Two electrons in a plane and a fixed charge of 1.2, odd under reflection: a moment bootstrap for the energy, and which identities to add

Electrons 1 and 2 move in the xy plane around a fixed nucleus of charge 1.2. Their distances from it are a and b, and from each other u, and ∇ acts on the coordinates of both. E is the lowest level with orbital angular momentum 0 whose spatial wave function is odd under y → −y. In atomic units
  H = −∇²/2 + V, with V = −6/(5a) − 6/(5b) + 1/u.
A large variational calculation gives E ≈ −0.364667 (computed), and the continuum for this symmetry starts at −0.32 (the symmetry rules out s orbitals). The task is to prove a lower bound without a basis set.

The configurations are |a − b| ≤ u ≤ a + b. The cosines of the triangle's angles at 1, 2 and the nucleus are c₁ = (a² + u² − b²)/(2au), c₂ = (b² + u² − a²)/(2bu) and c = (a² + b² − u²)/(2ab). The Cartesian coordinates x₁, y₁, x₂, y₂ are measured from the nucleus. The lowest state is unique and has no nodes beyond those that its symmetry forces, so it is χ times a function of a, b and u that is symmetric in a and b, where χ = x₁y₂ − y₁x₂. As ∇²χ = 0, ∇²(χf) = χΔf, where Δf = ∇²f + 2∇χ·∇f/χ. Then
  |∇a|² = 1, |∇b|² = 1, |∇u|² = 2, ∇a·∇b = 0, ∇a·∇u = c₁, ∇b·∇u = c₂, Δa = 3/a, Δb = 3/b, Δu = 6/u.

Let ψ be the lowest state, ⟨X⟩ the mean of X with weight |ψ|², and g = ∇ ln(ψ/χ). For any function f, ⟨f(H − E)⟩ = 0, which after integrating by parts reads
  ⟨f|g|²/2 + f(V − E) − Δf/4⟩ = 0.
For any vector field Y, integrating by parts gives
  ⟨Y·g + div Y/2⟩ = 0,
where div includes the weight |χ|², so that div(h∇v) = ∇h·∇v + hΔv. Here Y and ∇f must stay bounded near the charges, have no jumps, and grow at most like a power, so that no boundary term is left. The bootstrap keeps a few of these identities, forgets that they come from a wave function, and allows any probability distribution of the configuration and of g that satisfies them. The bound is the lowest energy of any allowed distribution. An identity that this distribution already satisfies can't improve it alone. One that it violates may not either, if other distributions tie with it. To prove a bound, add the identities with multipliers, so that f and Y become sums, and κ multiplies the virial theorem, ⟨|g|²/2 − V′/2⟩ = 0, where V′ is the derivative of V with respect to a dilation, which multiplies each term by its degree in length. Completing the square in g gives
  ⟨f(V − E) − κV′/2 − Δf/4 + div Y/2 − |Y|²/(2(f + κ))⟩ ≤ 0, provided that f ≥ 0 and f + κ ≥ 0.
So if the function in these brackets is nowhere negative with E₀ in place of E, then (E − E₀)⟨f⟩ ≥ 0, and E ≥ E₀. “Proved” means that this was verified rigorously for all configurations by Bernstein subdivision. Proved bounds are rounded down, and the gaps and their percentages come from the bounds and E as printed. Limits are for ε → 0⁺, and a vanishing probability can still add to a mean that is large there. The distributions are rounded, so they meet even the kept identities only to within about 3% of their terms.

Each round scans a list of 25 simple identities for single additions, taking each f with its matching Y. It also looks for groups, by adding all the identities up to some degree and, if they gain, dropping the least useful in turn. It sets aside additions that gain too little, are numerically doubtful, or would bring more than 8 new identities or 20 in all. Of the rest it keeps the one with the largest estimate of ln(old gap/new gap)/(n + 1), even if another has a better bound. Here n is the number of identities added, and the gap is to the computed E. Any other additions shown are picked afterwards, and only if their bounds are worse and don't nearly tie. The tests on the distributions also come afterwards, and play no part in the choice.

Start with (1) and (2):
  (1) f = 1: ⟨|g|²⟩/2 − 6⟨1/a⟩/5 − 6⟨1/b⟩/5 + ⟨1/u⟩ − E = 0.
  (2) Y = ∇a + ∇b: ⟨∇a·g⟩ + ⟨∇b·g⟩ + 3⟨1/a⟩/2 + 3⟨1/b⟩/2 = 0.
With f = 1 and Y = 0.8∇a + 0.8∇b, E ≥ −0.64 is proved, which leaves a gap of 0.28 to the computed E.
The allowed distribution with the lowest energy is about this one (computed), which no wave function has:
  probability 1 at a = 1/ε + 5, b = 5, u = 1/ε (electron 1 far away, in line on the same side of the nucleus), with g = −0.8∇a − 0.8∇b
  probability 0.87ε at a = 5 + ε, b = ε, u = 5 (electron 2 at the nucleus, in line on the same side of the nucleus), with g = −0.8∇a − 0.8∇b

Round 1. Some of the candidate identities, tested on this distribution with E = −0.64:
  (3) Y = ∇u: ⟨∇u·g⟩ + 3⟨1/u⟩ = 0.
    Here the left side is 0 + 0 ≈ 0.00.
  (4) f = a + b: ⟨(a + b)|g|²⟩/2 − 3⟨1/a⟩/4 − 3⟨1/b⟩/4 − 12/5 − 6⟨a/b⟩/5 + ⟨a/u⟩ − 6⟨b/a⟩/5 + ⟨b/u⟩ − E⟨a + b⟩ = 0.
    Here the left side tends to +∞.
  (5) Y = a∇b + b∇a: ⟨b∇a·g⟩ + ⟨a∇b·g⟩ + 3⟨a/b⟩/2 + 3⟨b/a⟩/2 = 0.
    Here the left side tends to −∞.
  (6) The virial theorem, from ⟨[H, G]⟩ = 0 for the generator G of dilations: ⟨|g|²⟩/2 − 3⟨1/a⟩/5 − 3⟨1/b⟩/5 + ⟨1/u⟩/2 = 0.
    Here the left side is 0.640 + 0 − 0.642 + 0 ≈ −0.002.
Adding identities to those kept so far would give (computed):
  (3): no gain (meaning under about 1% of what is left to gain)
  (4) and (5): E ≥ −0.452
  (6): no gain
Keep (4) and (5). With f = 1 + 0.095a + 0.095b and Y = (0.85 + 0.08b)∇a + (0.85 + 0.08a)∇b, E ≥ −0.453 is proved, which leaves a gap of 0.088.
The allowed distribution with the lowest energy is about this one (computed), which no wave function has:
  probability 1 at a = 4, b = 1.72, u = 5.72 (in line on opposite sides of the nucleus), with g = −0.64∇a − 0.758∇b
  probability 0.1ε² at a = ε + ε², b = ε², u = ε (both at the nucleus, in line on the same side of the nucleus), with g = −0.85∇a − 0.85∇b

Round 2. Some of the candidate identities, tested on this distribution with E = −0.453:
  (3) as above.
    Here the left side is −1.40 + 0.52 ≈ −0.88.
  (6) as above.
    Here the left side is 0.492 − 0.150 − 0.409 + 0.087 ≈ 0.020.
  (7) Y = a∇a + b∇b: ⟨a∇a·g⟩ + ⟨b∇b·g⟩ + 4 = 0.
    Here the left side is −2.56 − 1.30 + 4.00 ≈ 0.14.
Adding identities to those kept so far would give (computed):
  (3): E ≥ −0.414
  (6): E ≥ −0.451
  (7): E ≥ −0.445
Keep (3). With f = 1 + 0.132a + 0.132b and Y = (0.88 + 0.12b)∇a + (0.88 + 0.12a)∇b − 0.1∇u, E ≥ −0.415 is proved, which leaves a gap of 0.050.
The allowed distribution with the lowest energy is about this one (computed), which no wave function has:
  probability 0.57 at a = 2.595, b = 2.555, u = 5.15 (in line on opposite sides of the nucleus), with g = −0.706∇a − 0.709∇b + 0.06∇u
  probability 0.43 at a = 6.79, b = 1.14, u = 5.65 (in line on the same side of the nucleus), with g = −0.497∇a − 0.828∇b + 0.049∇u
  probability ε² at a = 1/ε² + 1/ε, b = 1/ε, u = 1/ε² (both far away, in line on the same side of the nucleus), with g = −0.909∇b

Round 3. Some of the candidate identities, tested on this distribution with E = −0.415:
  (8) Y = a∇u + b∇u: ⟨(a + b)∇u·g⟩ + ⟨c₁ + c₂⟩/2 + 3⟨a/u⟩ + 3⟨b/u⟩ = 0.
    Here the left side is −1.43 + 0.57 + 2.41 + 1.11 ≈ 2.66.
  (9) Y = u∇a + u∇b: ⟨u∇a·g⟩ + ⟨u∇b·g⟩ + ⟨c₁ + c₂⟩/2 + 3⟨u/a⟩/2 + 3⟨u/b⟩/2 = 0.
    Here the left side is −2.98 − 4.94 + 0.57 + 2.23 + 4.92 ≈ −0.20.
  (6) as above.
    Here the left side is 0.447 − 0.170 − 0.360 + 0.093 ≈ 0.010.
  (10) f = u: ⟨u|g|²⟩/2 − 3⟨1/u⟩/2 + 1 − 6⟨u/a⟩/5 − 6⟨u/b⟩/5 − E⟨u⟩ = 0.
    Here the left side is 2.82 − 0.28 + 1.00 − 1.79 − 3.94 + 2.64 ≈ 0.45.
Adding identities to those kept so far would give (computed):
  (9): E ≥ −0.412
  (6): E ≥ −0.413
  (8) and (10): E ≥ −0.396
  (9) and (10): E ≥ −0.399
Keep (8) and (10). Leaving one of them out would give, for example (computed):
  (8) alone: E ≥ −0.411
  (10) alone: E ≥ −0.405
With f = 1 + 0.1223a + 0.1223b + 0.065u and Y = (0.96 + 0.15b)∇a + (0.96 + 0.15a)∇b + (−0.22 + 0.016a + 0.016b)∇u, E ≥ −0.397 is proved, which leaves a gap of 0.032.

Round 4. Some of the candidate identities:
  (11) f = a² + b²: ⟨(a² + b²)|g|²⟩/2 − 4 − 6⟨a²/b⟩/5 + ⟨a²/u⟩ − 6⟨a⟩/5 − 6⟨b²/a⟩/5 + ⟨b²/u⟩ − 6⟨b⟩/5 − E⟨a² + b²⟩ = 0.
  (12) Y = a²∇b + b²∇a: ⟨b²∇a·g⟩ + ⟨a²∇b·g⟩ + 3⟨a²/b⟩/2 + 3⟨b²/a⟩/2 = 0.
  (13) Y = a²∇a + b²∇b: ⟨a²∇a·g⟩ + ⟨b²∇b·g⟩ + 5⟨a⟩/2 + 5⟨b⟩/2 = 0.
  (14) f = au + bu: ⟨(au + bu)|g|²⟩/2 − ⟨c₁ + c₂⟩/2 − 3⟨a/u⟩/2 − 3⟨u/a⟩/4 − 3⟨b/u⟩/2 − 3⟨u/b⟩/4 + ⟨a⟩ − 6⟨au/b⟩/5 − 6⟨bu/a⟩/5 + ⟨b⟩ − 12⟨u⟩/5 − E⟨au + bu⟩ = 0.
  (15) Y = au∇b + bu∇a: ⟨bu∇a·g⟩ + ⟨au∇b·g⟩ + 3⟨au/b⟩/2 + 3⟨bu/a⟩/2 + ⟨ac₂⟩/2 + ⟨bc₁⟩/2 = 0.
  (16) Y = au∇a + bu∇b: ⟨au∇a·g⟩ + ⟨bu∇b·g⟩ + 4⟨u⟩ + ⟨ac₁⟩/2 + ⟨bc₂⟩/2 = 0.
Adding identities to those kept so far would give (computed):
  (11), (12) and (13): E ≥ −0.382
  (9): E ≥ −0.393
  (14), (15) and (16): E ≥ −0.387
  (6): E ≥ −0.395
Keep (11), (12) and (13). Leaving one of them out would give, for example (computed):
  (11) and (12) alone: E ≥ −0.383
With f = 1 + 0.003a + 0.003b + 0.1u + 0.0175a² + 0.0175b² and Y = (0.82 + 0.083b + 0.006a² + 0.014b²)∇a + (0.82 + 0.083a + 0.014a² + 0.006b²)∇b + (−0.24 + 0.02a + 0.02b)∇u, E ≥ −0.3827 is proved, which leaves a gap of 0.018.
The allowed distribution with the lowest energy is about this one (computed), which no wave function has:
  probability 0.51 at a = 2.65, b = 2.65, u = 5.3 (in line on opposite sides of the nucleus), with g = −0.659∇a − 0.659∇b + 0.075∇u
  probability 0.28 at a = 3.9, b = 0.85, u = 3.05 (in line on the same side of the nucleus), with g = −0.621∇a − 0.852∇b + 0.091∇u
  probability 0.21 at a = 5.5, b = 5.5, u = 6.6 (74° apart as seen from the nucleus), with g = −0.684∇a − 0.684∇b + 0.0073∇u
  probability 1.5ε² at a = 1/ε + 50, b = 50, u = 1/ε + 100 (electron 1 far away, in line on opposite sides of the nucleus), with g = −0.343∇a − 0.8∇b
  probability 0.0051ε at a = 20 + ε, b = ε, u = 20 (electron 2 at the nucleus, in line on the same side of the nucleus), with g = −0.32∇a − 0.803∇b − 0.016∇u

Round 5. Some of the candidate identities, tested on this distribution with E = −0.3827:
  (6) as above.
    Here the left side is 0.435 − 0.181 − 0.339 + 0.110 ≈ 0.025.
  (9) as above.
    Here the left side is −2.97 − 3.33 + 0.64 + 2.24 + 3.57 ≈ 0.15.
  (17) Y = u∇u: ⟨u∇u·g⟩ + 4 = 0.
    Here the left side is −3.92 + 4.00 ≈ 0.08.
Adding identities to those kept so far would give (computed):
  (6): E ≥ −0.3800
  (6) and (9): E ≥ −0.3763
  (9): E ≥ −0.3791
  (17): no gain
Keep (6) and (9). With f = 1 − 0.056a − 0.056b + 0.33u + 0.0486a² + 0.0486b², Y = (1.0554 + 0.088b + 0.13u + 0.016a² + 0.039b²)∇a + (1.0554 + 0.088a + 0.13u + 0.039a² + 0.016b²)∇b + (−0.282 + 0.014a + 0.014b)∇u and κ = 0.7, E ≥ −0.3768 is proved, which leaves a gap of 0.012.
The allowed distribution with the lowest energy is about this one (computed), which no wave function has:
  probability 0.489 at a = 2.7, b = 2.7, u = 5.4 (in line on opposite sides of the nucleus), with g = −0.616∇a − 0.616∇b + 0.053∇u
  probability 0.25 at a = 5.2, b = 1.28, u = 3.92 (in line on the same side of the nucleus), with g = −0.54∇a − 0.771∇b + 0.048∇u
  probability 0.24 at a = 6.57, b = 4.33, u = 7.51 (84° apart as seen from the nucleus), with g = −0.583∇a − 0.698∇b + 0.02∇u
  probability 0.021 at a = 2.21, b = 0.24, u = 1.97 (in line on the same side of the nucleus), with g = −0.576∇a − 0.692∇b + 0.1∇u
  probability 1.6ε² at a = 1/ε + 50, b = 50, u = 1/ε + 100 (electron 1 far away, in line on opposite sides of the nucleus), with g = −0.329∇a − 0.802∇b
  probability 0.019ε at a = 0.1 + ε, b = 0.1, u = ε (electrons 1 and 2 together), with g = −0.63∇a − 0.63∇b + 0.17∇u
  probability 0.017ε at a = 12 + ε, b = ε, u = 12 (electron 2 at the nucleus, in line on the same side of the nucleus), with g = −0.41∇a − 0.775∇b + 0.0095∇u

Round 6. Some of the candidate identities, tested on this distribution with E = −0.3768:
  (18) f = ab: ⟨ab|g|²⟩/2 − 3⟨a/b⟩/4 − 3⟨b/a⟩/4 − 6⟨a⟩/5 + ⟨ab/u⟩ − 6⟨b⟩/5 − E⟨ab⟩ = 0.
    Here the left side is 4.61 − 1.70 − 0.53 − 5.09 + 2.00 − 3.22 + 4.55 ≈ 0.62.
  (19) Y = ab∇a + ab∇b: ⟨ab∇a·g⟩ + ⟨ab∇b·g⟩ + 2⟨a⟩ + 2⟨b⟩ = 0.
    Here the left side is −6.70 − 8.08 + 8.49 + 5.37 ≈ −0.92.
  (17) as above.
    Here the left side is −4.05 + 4.00 ≈ −0.05.
  (20) f = u²: ⟨u²|g|²⟩/2 − 4 − 6⟨u²/a⟩/5 − 6⟨u²/b⟩/5 + ⟨u⟩ − E⟨u²⟩ = 0.
    Here the left side is 12.3 − 4.0 − 9.7 − 17.1 + 5.5 + 12.6 ≈ −0.4.
  (21) Y = u²∇a + u²∇b: ⟨u²∇a·g⟩ + ⟨u²∇b·g⟩ + 3⟨u²/a⟩/2 + 3⟨u²/b⟩/2 + ⟨u(c₁ + c₂)⟩ = 0.
    Here the left side is −18.2 − 21.8 + 12.2 + 21.3 + 7.6 ≈ 1.1.
  (16) as above.
    Here the left side is −13.8 − 10.4 + 21.9 + 2.0 + 0.8 ≈ 0.5.
  (14) as above.
    Here the left side is 15.9 − 0.6 − 1.2 − 1.1 − 0.7 − 1.9 + 4.2 − 14.7 − 4.9 + 2.7 − 13.1 + 15.8 ≈ 0.4.
Adding identities to those kept so far would give (computed):
  (18) and (19): E ≥ −0.3759
  (14), (16), (17), (20) and (21): E ≥ −0.3717
  (21): no gain
  (17): no gain
Keep (14), (16), (17), (20) and (21). Leaving one of them out would give, for example (computed):
  (16), (17), (20) and (21) alone: E ≥ −0.3755
  (14), (17), (20) and (21) alone: E ≥ −0.3744
With f = 1 + 0.011a + 0.011b + 0.316u + 0.0219a² + 0.042au + 0.0219b² + 0.042bu − 0.049u², Y = (1.0475 + 0.142b + 0.14u − 0.012a² + 0.04au + 0.036b² − 0.024u²)∇a + (1.0475 + 0.142a + 0.14u + 0.036a² − 0.012b² + 0.04bu − 0.024u²)∇b + (−0.275 + 0.0195a + 0.0195b − 0.03u)∇u and κ = 0.6, E ≥ −0.372 is proved, which leaves a gap of 0.0073.
One more round was tried, but did not end in a better proved bound.

With 17 identities, the gap is 2.7% of the first one, and 16% of the binding energy.